CH₃ torsion in dibromo(methyl)germane: the A–E splitting

The CH₃ group of dibromo(methyl)germane (SMILES [CH3][GeH]([Br])[Br]) turns about its C–Ge bond. In cm⁻¹, on 2π-periodic functions,

H = −5.21 d²/dφ² + V, V = 461(1 − cos 3φ)/2 + 2(1 − cos 6φ)/2.

V was fitted to MP2/def2-TZVP energies along a relaxed scan, and F = 5.21 comes from the reduced moment of inertia; the rounded numbers define H.

H mixes the waves exp(imφ) only within a class of m modulo 3. Let E_A and E_E be the lowest levels for m ≡ 0 and m ≡ 1, and bound δ = E_E − E_A. All claims are about this model, not about experiment.

Bounds, including derived ones, are rounded outwards (lower ones down, upper ones up). Widths, ratios and the difference of two Ritz values come from the printed numbers.

With c = cos 3φ, V = 232.5 − 230.5c − 2c² ≥ 0. The positive function exp(bc) has local energy Hψ/ψ = V + 46.89(bc − b²(1 − c²)). At b = 1.45 that is 133.9138 − 162.5095c + 96.58622c², least at c = 0.841, so by Barta's inequality both levels are at least 65.55.

In plane waves the diagonal is 5.21m² + 231.5, and m is coupled to m ± 3 by −115.25 and to m ± 6 by −0.5. For E_E keep the 5 waves m = −5, −2, 1, 4, 7, whose diagonal entries are 361.75, 252.34, 236.71, 314.86, 486.79. The lowest eigenvector of this block is about (0.234, 0.584, 0.674, 0.372, 0.104), and gives E_E ≤ 72.91.

Since V ≥ 0 and E_E ≤ 73, on the omitted waves H − E_E is at least the diagonal matrix 5.21m² − 73, which is 260.44 at m = −8, 448 at m = 10, 557.41 at m = −11 and 807.49 at m = 13, and larger beyond. Eliminating them (a Schur complement) therefore takes at most Σₘ H_am H_mb/(5.21m² − 73) from the block, as a matrix in a and b. The corners lose 115.25²/260.44 + 0.5²/557.41 = 51.001 at m = −5 and 115.25²/448 + 0.5²/807.49 = 29.649 at m = 7; the off-diagonal entries beside them lose 0.221 and 0.129, and the diagonal loses 0.000960 at m = −2 and 0.000558 at m = 4. With 69.09 subtracted from its diagonal, the lowered block has the positive pivots 241.7, 128.1, 63.48, 34.88, 0.35. So E_E ≥ 69.09.

Keeping more waves of least |m| in each class gives:

waves | E_A | E_E | δ | width/final δ | time
1 | ≤ 231.5 | ≤ 236.8 | no bound | – | 2 ms
3 | [16, 91] | [−145, 94] | [−236, 78] | 78000 | 7 ms
5 | [70.02, 72.28] | [69.09, 72.91] | [−3.2, 2.9] | 1500 | 10 ms
7 | [70.929, 70.980] | [70.91, 71.02] | [−0.07, 0.10] | 42 | 30 ms
9 | [70.94243, 70.94299] | [70.9463, 70.9477] | [0.0033, 0.0053] | 0.49 | 40 ms
11 | [70.9425301, 70.9425333] | [70.9465792, 70.9465888] | [0.004045, 0.004059] | 0.0035 | 60 ms
13 | [70.942530494, 70.942530505] | [70.946580546, 70.946580584] | [0.004050041, 0.004050090] | 1.2×10⁻⁵ | 90 ms

With 1 wave the omitted floor, 46.89 at |m| = 3, is not above the rounded upper bound 231.5, so E_A has no Schur bound. Barta's bound misses E_A by 5.4, or 1300 times δ, and the Schur bound overtakes it with 5 waves. The two levels' brackets separate with 9 waves. The difference of two Ritz values is no bound: with 7 waves it is 0.040. For dibromo(methyl)germane the splitting is 121.41 to 121.42 MHz, 0.000777 of the free rotor's value 5.21 cm⁻¹.

Changing one thing at a time:

change | waves | E_A | δ | lower end/0.004050041
CD₃ (F = 2.62) | 17 | [50.990, 50.991] | [2.009×10⁻⁵, 2.010×10⁻⁵] | 0.00496
CT₃ (F = 1.76) | 21 | [42.032, 42.033] | [3.706×10⁻⁷, 3.707×10⁻⁷] | 9.15×10⁻⁵
cos 6φ term dropped | 13 | [70.444, 70.445] | [0.00412673, 0.00412678] | 1.02
coefficient 461 lowered to 390 | 13 | [65.058, 65.059] | [0.009695, 0.009696] | 2.39
coefficient 461 raised to 530 | 13 | [76.238, 76.239] | [0.001828, 0.001829] | 0.451

Without the term in cos 6φ H is Mathieu's operator with q = 461/46.89 ≈ 9.83152. The deep-well formula 281.34·√(2/π)·q^(3/4)·exp(−4√q) gives 0.004453, which is 1.08 times the certified 0.00412673.

Gaps and ratios use the printed bounds unless stated. Intermediate decimals and uncertified values are each rounded from full precision. The final splitting is the row with 13 waves.